A lower bound from overlapping impurity models for a 16-site piece of the square lattice in the Hubbard model

The sites, with one orbital each, lie on a square grid:

 1   2   3   4   5
 6       7   8   9  10
        11  12  13  14
            15  16

The 21 nearest-neighbour bonds are 1–2–3–4–5, 7–8–9–10, 11–12–13–14, 15–16, 1–6, 3–7, 4–8, 5–9, 7–11, 8–12, 9–13, 10–14, 12–15 and 13–16. The Hamiltonian is H = −Σ tᵢⱼhᵢⱼ + U Σ nᵢ↑nᵢ↓, where hᵢⱼ = Σσ (c†ᵢσ cⱼσ + h.c.) hops along a bond. The hopping tᵢⱼ is 1.5 on 9–10 and 12–15, and 1 on the other bonds, with U = 2.

We bound E₀, the lowest energy of this finite lattice model with 15 electrons, by writing H as small impurity models plus free electrons.

Bounds are rounded outwards (lower ones down, upper ones up). Gaps and their percentages come from the printed numbers.

The one-electron levels are ±3.250, ±2.193, ±2.062, ±1.498, ±1, ±0.785, ±0.146 and 0 (twice), so 15 free electrons leave an open shell, with one in the two orbitals at 0. The best determinant found gives −15.312 and a matrix-product state of bond dimension 320 gives E₀ ≤ −16.076. The difference, 0.764, serves as the correlation energy.

Let P be the spin-summed density matrix of free electrons at a temperature τ. For τ = 0.3, the best of seven tried for single sites, the chemical potential is −0.13 and the occupations, each rounded from its full value, are over 1.99 (×3), 1.98, 1.90, 1.80, 1.03, 0.79 (×2), 0.57, 0.09, 0.05, 0.01 and under 0.01 (×3). In P, site i is tied to just one other orbital, its bath fᵢ ∝ Σ Pᵢⱼcⱼ over j ≠ i. Since 2n↑n↓ = (n − 1)² + (n − 1), we take from H, for each site, the two-orbital piece (nᵢ − 1)² − vΣσ(c†ᵢσfᵢσ + h.c.) + a(nᵢ − 1) + b(Σσ f†ᵢσfᵢσ − 1), with fᵢ normalized. What remains has no interaction, and the lowest energies of all the parts add up to a lower bound, although the fᵢ overlap. A piece's lowest energy is taken over all electron numbers. Below, fᵢ is row i of 100P, rounded and without its smallest entries, for the first of the equivalent sites; v, a and b are tuned; and the slack is the piece's mean in the symmetry-averaged trial state less its bound.

sites | fᵢ ∝ | v | a | b | energy ≥ | slack
1 | 75c₆ + 57c₂ − 8c₄ − 8c₇ + 5c₉ + 5c₁₂ − 4c₁₄ − 4c₁₆ | 0.62 | 0.21 | 0.15 | −0.8377 | 0.045
2 | 58c₃ + 57c₁ − 14c₈ − 7c₅ − 7c₁₁ + 6c₆ + 6c₁₀ + 6c₁₅ + 3c₄ + 3c₇ | 0.33 | 0.12 | −0.05 | −0.3324 | 0.136
3 | 58c₂ + 45c₄ + 45c₇ − 18c₆ − 15c₉ − 15c₁₂ + 12c₁₄ + 12c₁₆ | 0.44 | 0.37 | 0.17 | −0.5189 | 0.077
4, 7 | 58c₅ + 45c₃ + 37c₈ − 21c₁₁ − 18c₁₀ − 8c₁ − 5c₁₃ − 5c₁₄ + 4c₉ + 3c₂ | 0.38 | 0.16 | −0.09 | −0.4199 | 0.118
5, 11 | 58c₄ + 42c₉ − 21c₇ − 18c₁₄ − 7c₂ + 6c₈ − 6c₁₁ − 6c₁₂ + 3c₆ | 0.29 | 0.12 | −0.13 | −0.2746 | 0.113
6 | 75c₁ − 18c₃ + 7c₈ + 6c₂ + 3c₅ − 3c₁₀ + 3c₁₁ − 3c₁₅ | 0.26 | 0.05 | 0.01 | −0.2216 | 0.098
8 | 37c₄ + 37c₇ + 36c₉ + 36c₁₂ − 17c₁₄ − 17c₁₆ − 14c₂ + 7c₆ + 6c₅ + 6c₁₁ | 0.3 | 0.1 | −0.17 | −0.2915 | 0.148
9, 12 | 63c₁₀ + 42c₅ + 36c₈ + 24c₁₃ − 15c₃ − 9c₁₅ − 6c₁₁ + 6c₁₄ + 5c₁ + 4c₄ | 0.43 | 0.09 | −0.13 | −0.5029 | 0.132
10, 15 | 63c₉ + 47c₁₄ − 18c₄ − 15c₁₆ − 9c₁₂ + 6c₂ + 6c₁₃ − 5c₁₅ − 3c₆ | 0.31 | 0.08 | −0.17 | −0.3057 | 0.144
13 | 51c₁₄ + 51c₁₆ + 24c₉ + 24c₁₂ + 6c₁₀ + 6c₁₅ − 5c₄ − 5c₇ | 0.3 | 0.12 | −0.07 | −0.2862 | 0.146
14, 16 | 51c₁₃ + 47c₁₀ − 18c₅ − 17c₈ − 15c₁₅ + 12c₃ + 6c₉ − 5c₄ − 4c₁ + 3c₁₆ | 0.29 | 0.09 | −0.13 | −0.2726 | 0.131

The 16 pieces add up to at least −6.0397. H's one-body matrix less theirs has eigenvalues e = −2.296, −1.401, −1.058, −0.681, −0.204, −0.203, −0.202 (twice), −0.197, −0.192, −0.086, 0.337, 0.421, 1.300, 1.360 and 2.513, and the remainder is Σ e(n − 1) over those orbitals, plus (U/2)(15 − 16) = −1. With 15 electrons Σ e(n − 1) is at least −11.501, so E₀ ≥ −1 − 11.501 − 6.0397 = −18.5407. The 16 pieces' slacks add up to 1.926, which is 78% of the 2.4647 between this and the upper bound.

With P unrounded, τ sets how far the baths reach. A piece can also be a bond with its baths (orthogonalized to it and each other), any one-body terms and tuned shares of U. Each bound is found and verified in about 0.3 s for sites and 1.5 s for bonds, and gaps are shares of the correlation energy.

τ | neighbours' share of Σ Pᵢⱼ², i ≠ j | E₀ ≥ from 16 sites | gap | E₀ ≥ from 21 bonds | gap
0.1 | 85% | −18.912 | 371% | −17.734 | 217%
0.2 | 87% | −18.588 | 329% | −17.637 | 204%
0.3 | 90% | −18.470 | 313% | −17.542 | 192%
0.5 | 94% | −18.478 | 314% | −17.419 | 176%
0.7 | 96% | −18.616 | 332% | −17.401 | 173%
1 | 98% | −18.774 | 353% | −17.446 | 179%
2 | 99.7% | −19.000 | 383% | −17.543 | 192%

Without baths, the bounds and gaps are −21.867 (758%) for sites, −20.409 (567%) for bonds, −19.167 (405%) for triples and −18.157 (272%) for connected sets of four. At best, −17.401 ≤ E₀ ≤ −16.076. At other U, the best of those temperatures give:

U | best determinant | E₀ ≤ | τ | E₀ ≥ from sites | gap | τ | E₀ ≥ from bonds | gap
4 | −10.760 | −12.415 | 0.7 | −16.163 | 226% | 1 | −14.218 | 109%
8 | −6.648 | −8.588 | 2 | −13.295 | 243% | 2 | −10.932 | 121%